A bulk donor with Rashba coupling, in an in-plane Zeeman field

In effective atomic units, H = ½p² + 0.2(σ_xp_y − σ_yp_x) − ½σ_x − 1/r, with Pauli matrices σ. Enclose E, the lowest level with even parity under x → −x combined with σ_x and odd parity in z, in the 3D continuum.

Bounds are rounded outwards (lower ones down, upper ones up). Gaps and percentages come from the printed numbers.

Without the attraction, H₀ has the lowest band ½p² − √((0.2p_y − 0.5)² + (0.2p_x)²). At its minimum the spin lies along the field, and the energy is E₀ = −0.2²/2 − 0.5 = −0.52. Below, a label (m, spin) stands for its normalized projection on the mirror sector.

Absorbing the coupling into a matrix gauge field costs at most (0.04 + 0.04)/2, so the diamagnetic inequality in z > 0 gives E ≥ −0.125 − 0.04 − 0.5 = −0.665. Giving 0.355p² to the attraction puts its lowest level in this sector, n = 2, at −0.125/0.71. Then the band of H₀ − 0.355p² starts at −0.2²/0.58 − 0.5 = −33/58. Together, E ≥ −0.7451. From above, the trial function r e^(−λr) with nℓ, m, spin = 2p, 0, ↑ has ⟨H⟩ = 0.5λ² − 0.5λ − 0.5, and λ = 0.5 gives E ≤ −0.625.

To prove E ≥ ε, show that H − ε has no negative eigenvalue. For a share t of the kinetic energy, write H − ε = [t(p² + λ²)/2 − 1/r] + W. The bracket is diagonal in the Sturmians, which are Coulomb functions with the common exponent λ and ⟨1/r⟩ = 1. Its entries are tλn − 1, with n = radial nodes + ℓ + 1, so only the first few are negative. If W ≥ 0, then W ≥ WP(PWP)⁻¹PW for any projector P (Aronszajn), and with P on a few Sturmians that leaves a finite matrix. For one function φ, with w = ⟨s, Wφ⟩ on each Sturmian s, the determinant changes sign, so that one negative eigenvalue is lifted, if ⟨φ, Wφ⟩ + Σw²/(tλn − 1) < 0. Sturmians left out of a table have w = 0.

Take t = 0.66, λ = 0.6 and ε = −0.684. Then the band of H₀ − 0.33p² starts at −0.2²/0.68 − 0.5 = −19/34. That is at least ε + tλ²/2 = −0.5652, so W ≥ 0. For the single Sturmian φ with nℓ, m, spin = 2p, 0, ↑,
  Wφ = [0.408/r + 0.504 + 0.2(σ_xp_y − σ_yp_x) − ½σ_x]φ.
The table has each operator's element between s and φ at λ = 1. By scaling, w is their sum with the weights 0.504/0.6 = 0.84, 0.2 and −0.5/0.6 ≈ −0.833333, plus 0.408 for s = φ.
s (nℓ, m, spin) | overlap | σ_xp_y − σ_yp_x | σ_x | w | tλn − 1 | w²/(tλn − 1)
2p, 0, ↑ | 2 | 0 | 2 | 0.4213 | −0.208 | −0.8533
3p, 0, ↑ | −1 | 0 | −1 | −0.006667 | 0.188 | 2.4e-4
3d, 1, ↓ | 0 | −√2 | 0 | −0.2828 | 0.188 | 0.4254
The last column and ⟨φ, Wφ⟩ = 0.4213 add up to −0.0064 < 0. That lifts the bracket's only negative entry, so E ≥ −0.684.

A mixture φ = Σ c·s does better, at t = 0.58, λ = 0.6 and ε = −0.656. Then the band of H₀ − 0.29p² starts at −0.2²/0.84 − 0.5 = −23/42. That covers ε + tλ²/2 = −0.5516. With ⟨X⟩ for ⟨s, Xφ⟩ at λ = 0.6,
  w = ⟨s, Wφ⟩ = 0.252·n·c + 0.476⟨1⟩ + 0.2⟨σ_xp_y − σ_yp_x⟩ − 0.5⟨σ_x⟩.
s (nℓ, m, spin) | c | ⟨1⟩ | ⟨σ_xp_y − σ_yp_x⟩ | ⟨σ_x⟩ | w | tλn − 1 | w²/(tλn − 1)
2p, 0, ↑ | 20 | 68.33 | −7.071 | 68.33 | 7.026 | −0.304 | −162.4
3p, 0, ↑ | −1 | −38.333 | 0 | −38.333 | 0.1640 | 0.044 | 0.61
3d, 1, ↑ | 4 | 20.00 | 0 | 25.00 | 0.04400 | 0.044 | 0.044
3d, 1, ↓ | 5 | 25.0000 | −28.2843 | 20.0000 | 0.02314 | 0.044 | 0.012
4p, 0, ↑ | 0 | 2.635 | 2.236 | 2.635 | 0.3840 | 0.392 | 0.38
4d, 1, ↑ | 0 | −8.1650 | 0 | −10.206 | 1.216 | 0.392 | 3.772
4d, 1, ↓ | 0 | −10.2062 | 1.73205 | −8.16497 | −0.4293 | 0.392 | 0.47
4f, 2, ↓ | 0 | 0 | −9.798 | 0 | −1.960 | 0.392 | 9.800
4f, 0, ↑ | 0 | 0 | −6.708 | 0 | −1.342 | 0.392 | 4.594
Here Σ cw = 140.6 and the last column sums to −142.7. Their total is negative, so E ≥ −0.656.

Now P takes all Sturmians with n ≤ N. The upper bound is Rayleigh–Ritz's in the same shells, with its own λ, and both are checked in interval arithmetic.
N | functions | λ | t | lower | upper | gap/binding | seconds, given λ
2 | 1 | 0.6 | 0.66 | −0.684 | −0.625 | 0.47 | 0.009
3 | 4 | 0.6 | 0.58 | −0.6523 | −0.6437 | 0.068 | 0.009
4 | 10 | 0.6 | 0.56 | −0.64714 | −0.64633 | 0.0064 | 0.009
6 | 35 | 0.6 | 0.56 | −0.6466960 | −0.6466903 | 4.5e-5 | 0.01
8 | 84 | 0.6 | 0.56 | −0.646693109 | −0.646693045 | 5.1e-7 | 0.02
The binding energy obeys 0.126693045 ≤ E₀ − E ≤ 0.126693109, and relative gaps use its lower end. The earlier lower bounds fall short of the best upper one by 14% (diamagnetic inequality), 78% (shared kinetic energy), 29% (one-function projection) and 7.3% (mixture).

Perturbation theory from −1/8 adds −0.5 at first order, and −0.04 (ℓ = 2) at second order. Its total, −0.6650, is below the best lower bound by 14% of the binding energy.

Keeping only the lowest angular momenta, at N = 6 and the same λ, with t searched afresh:
max ℓ | its weight in ψ at N = 8 (uncertified) | lower | upper
1 | 0.8021 | −0.683 | −0.624
2 | 0.1762 | −0.6513 | −0.6440
3 | 0.0199 | −0.64700 | −0.64642
4 | 0.0016 | −0.646713 | −0.646671

The best Ritz function's moments (uncertified), with the first trial's in brackets, are ⟨1/r⟩ ≈ 0.253 (0.250), ⟨r⟩ ≈ 4.94 (5.00), ⟨σ_xp_y − σ_yp_x⟩ ≈ −0.216 (0) and ⟨σ_x⟩ ≈ 0.997 (1.00).

Varying the Zeeman field:
Zeeman field | E₀ | binding at least | at most
0 | −0.02 | 0.13925 | 0.13926
0.25 | −0.27 | 0.12797 | 0.12798
0.5 | −0.52 | 0.12669 | 0.12670
1 | −1.02 | 0.12591 | 0.12592
2 | −2.02 | 0.12547 | 0.12548

The sector's lowest level of H + gσ_x is concave in g, and its slope is the mean ⟨σ_x⟩. So the chords between lower bounds at ±g and E ≤ −0.646693045 enclose that mean.
g | lower at g | lower at −g | mean ≥ | ≤
0.1 | −0.547044406 | −0.746445514 | 0.9964 | 0.9976
0.01 | −0.636722662 | −0.656664562 | 0.99703 | 0.99716
0.002 | −0.644698938 | −0.648687321 | 0.997053 | 0.997138